Barta and Temple with polynomials for a Coulomb-plus-quadratic potential in a ball

(a) A particle in the unit ball, with ψ = 0 on the boundary, has H = −∇² + V with V = 8r² − 6/r (ħ²/2m = 1). E₀ is its lowest energy. Enclose E₀.
(b) As in (a), with V = 20r² − 6/r.
(c) As in (a), with V = 30r² − 6/r.

Bounds are rounded outwards (lower ones down, upper ones up), the second level without V is rounded down, and energy variances are rounded up. Gaps and percentages come from the rounded numbers as printed.

(a) The ground state has no node, so work among radial states. Here ∇²ψ = ψ″ + 2ψ′/r, with weight r².

If ψ > 0 inside, Barta's inequality gives E₀ ≥ inf U, where U = Hψ/ψ.

For ψ = (1 − r)(1 − 2r + 3r²/2) = 1 − 3r + 7r²/2 − 3r³/2, Hψ = −3 − 3r + 17r² − 24r³ + 28r⁴ − 12r⁵, and
  (1 − r)(2 − 4r + 3r²)(U + 10) = 14 − 66r + 104r² − 78r³ + 56r⁴ − 24r⁵ = (r − 1/2)²[(1 − r)[24(r − 1/6)² + 94/3] + 24] ≥ 0
so E₀ ≥ −10.

Without V the second level of this sector is 4π² > 39. As for hydrogen, −(1/2)∇² − 6/r ≥ −3²/(1/2) = −18, which leaves 1/2 of the kinetic energy. As
  V + 6/r = 8r² ≥ 0
H's second level is E₁ ≥ 39/2 − 18 > 1 = ρ. If E₁ ≥ ρ, then (H − E₀)(H − ρ) ≥ 0, so a state of mean energy η < ρ and variance σ² gives Temple's bounds η − σ²/(ρ − η) ≤ E₀ ≤ η.

For ψ = 1 − 5r/2 + 13r²/6 − 2r³/3, (H + 6)ψ = −1/r + 8 − 20r + 25r² − 24r³ + 52r⁴/3 − 16r⁵/3. Averaging over the normalized measure, ⟨rⁿ⟩ = 3/(n + 3). Then
  ‖ψ‖² = ⟨1 − 5r + 127r²/12 − 73r³/6 + 289r⁴/36 − 26r⁵/9 + 4r⁶/9⟩ = 1 − 15/4 + 127/20 − 73/12 + 289/84 − 13/12 + 4/27 = 83/3780
  (ψ, (H + 6)ψ) = ⟨−1/r + 21/2 − 253r/6 + 93r² − 811r³/6 + 869r⁴/6 − 352r⁵/3 + 602r⁶/9 − 208r⁷/9 + 32r⁸/9⟩ = −3/2 + 21/2 − 253/8 + 279/5 − 811/12 + 869/14 − 44 + 602/27 − 104/15 + 32/33 = −353/83160
  ‖(H + 6)ψ‖² = ⟨1/r² − 16/r + 104 − 370r + 848r² − 4256r³/3 + 1873r⁴ − 5936r⁵/3 + 1656r⁶ − 3296r⁷/3 + 5008r⁸/9 − 1664r⁹/9 + 256r¹⁰/9⟩ = 3 − 24 + 104 − 555/2 + 2544/5 − 2128/3 + 5619/7 − 742 + 552 − 1648/5 + 5008/33 − 416/9 + 256/39 = 16253/90090
so η = −6 + (−353/83160)/(83/3780) = −11309/1826 and σ² = (16253/90090)/(83/3780) − (353/1826)² < 8.18. Thus E₀ ≥ −11309/1826 − 8.18/(1 + 11309/1826) > −7.34.

So −7.34 ≤ E₀ ≤ −6.19, a gap of 7.8% of the kinetic energy (14.8). Numerically (uncertified) E₀ ≈ −6.242. On the same scale the lower bounds −10.00 and −7.34 miss it by 25% and 7.4%, and the upper by 0.35%.

(b) For ψ = (1 − r)(1 − 2r + 3r²/2) = 1 − 3r + 7r²/2 − 3r³/2, Hψ = −3 − 3r + 29r² − 60r³ + 70r⁴ − 30r⁵, and
  (1 − r)(2 − 4r + 3r²)(U + 23/3) = 28/3 − 52r + 335r²/3 − 143r³ + 140r⁴ − 60r⁵ = (r − 1/2)²[(1 − r)[60(r − 1/6)² + 79/3] + 20/9] + (121/9)(r − 4/11)² ≥ 0
so E₀ ≥ −23/3 > −7.67.

As for hydrogen, −(1/2)∇² − 6/r ≥ −3²/(1/2) = −18, which leaves 1/2 of the kinetic energy. As
  V + 6/r = 20r² ≥ 0
H's second level is E₁ ≥ 39/2 − 18 > 1 = ρ.

For ψ = 1 − 8r/3 + 5r²/2 − 5r³/6, (H + 4)ψ = −2/(3r) + 5 − 47r/3 + 35r² − 170r³/3 + 50r⁴ − 50r⁵/3. Averaging over the normalized measure, ⟨rⁿ⟩ = 3/(n + 3). Then
  ‖ψ‖² = ⟨1 − 16r/3 + 109r²/9 − 15r³ + 385r⁴/36 − 25r⁵/6 + 25r⁶/36⟩ = 1 − 4 + 109/15 − 15/2 + 55/12 − 25/16 + 25/108 = 41/2160
  (ψ, (H + 4)ψ) = ⟨−2/(3r) + 61/9 − 92r/3 + 539r²/6 − 580r³/3 + 905r⁴/3 − 1925r⁵/6 + 650r⁶/3 − 250r⁷/3 + 125r⁸/9⟩ = −1 + 61/9 − 23 + 539/10 − 290/3 + 905/7 − 1925/16 + 650/9 − 25 + 125/33 = −103/18480
  ‖(H + 4)ψ‖² = ⟨4/(9r²) − 20/(3r) + 413/9 − 610r/3 + 671r² − 1730r³ + 31705r⁴/9 − 5700r⁵ + 21700r⁶/3 − 20500r⁷/3 + 39500r⁸/9 − 5000r⁹/3 + 2500r¹⁰/9⟩ = 4/3 − 10 + 413/9 − 305/2 + 2013/5 − 865 + 31705/21 − 4275/2 + 21700/9 − 2050 + 39500/33 − 1250/3 + 2500/39 = 1514/15015
so η = −4 + (−103/18480)/(41/2160) = −13555/3157 and σ² = (1514/15015)/(41/2160) − (927/3157)² < 5.23. Thus E₀ ≥ −13555/3157 − 5.23/(1 + 13555/3157) > −5.29.

So −5.29 ≤ E₀ ≤ −4.29, a gap of 6.1% of the kinetic energy (16.3). Numerically (uncertified) E₀ ≈ −4.336. On the same scale the lower bounds −7.67 and −5.29 miss it by 20% and 5.9%, and the upper by 0.28%.

(c) For ψ = (1 − r)(1 − 2r + 4r²/3) = 1 − 3r + 10r²/3 − 4r³/3, Hψ = −2 − 4r + 38r² − 90r³ + 100r⁴ − 40r⁵, and
  (1 − r)(3 − 6r + 4r²)(U + 19/4) = 33/4 − 219r/4 + 323r²/2 − 289r³ + 300r⁴ − 120r⁵ = (r − 1/2)²[(1 − r)[120(r − 1/4)² + 23/2] + 6] + (25/2)(r − 2/5)² ≥ 0
so E₀ ≥ −19/4 = −4.75.

As for hydrogen, −(1/2)∇² − 6/r ≥ −3²/(1/2) = −18, which leaves 1/2 of the kinetic energy. As
  V + 6/r = 30r² ≥ 0
H's second level is E₁ ≥ 39/2 − 18 > 1 = ρ.

For ψ = 1 − 2r + r², (H + 2)ψ = −2/r + 8 − 10r + 32r² − 60r³ + 30r⁴. Averaging over the normalized measure, ⟨rⁿ⟩ = 3/(n + 3). Then
  ‖ψ‖² = ⟨1 − 4r + 6r² − 4r³ + r⁴⟩ = 1 − 3 + 18/5 − 2 + 3/7 = 1/35
  (ψ, (H + 2)ψ) = ⟨−2/r + 12 − 28r + 60r² − 134r³ + 182r⁴ − 120r⁵ + 30r⁶⟩ = −3 + 12 − 21 + 36 − 67 + 78 − 45 + 10 = 0
  ‖(H + 2)ψ‖² = ⟨4/r² − 32/r + 104 − 288r + 852r² − 1720r³ + 2704r⁴ − 4440r⁵ + 5520r⁶ − 3600r⁷ + 900r⁸⟩ = 12 − 48 + 104 − 216 + 2556/5 − 860 + 8112/7 − 1665 + 1840 − 1080 + 2700/11 = 967/385
so η = −2 and σ² = (967/385)/(1/35) = 967/11. Thus E₀ ≥ −2 − (967/11)/(1 + 2) = −1033/33 > −31.31.

So −4.75 ≤ E₀ ≤ −2.00, a gap of 16% of the kinetic energy (17.5). Numerically (uncertified) E₀ ≈ −2.884. On the same scale the lower bounds −4.75 and −31.31 miss it by 11% and 162%, and the upper by 5.1%.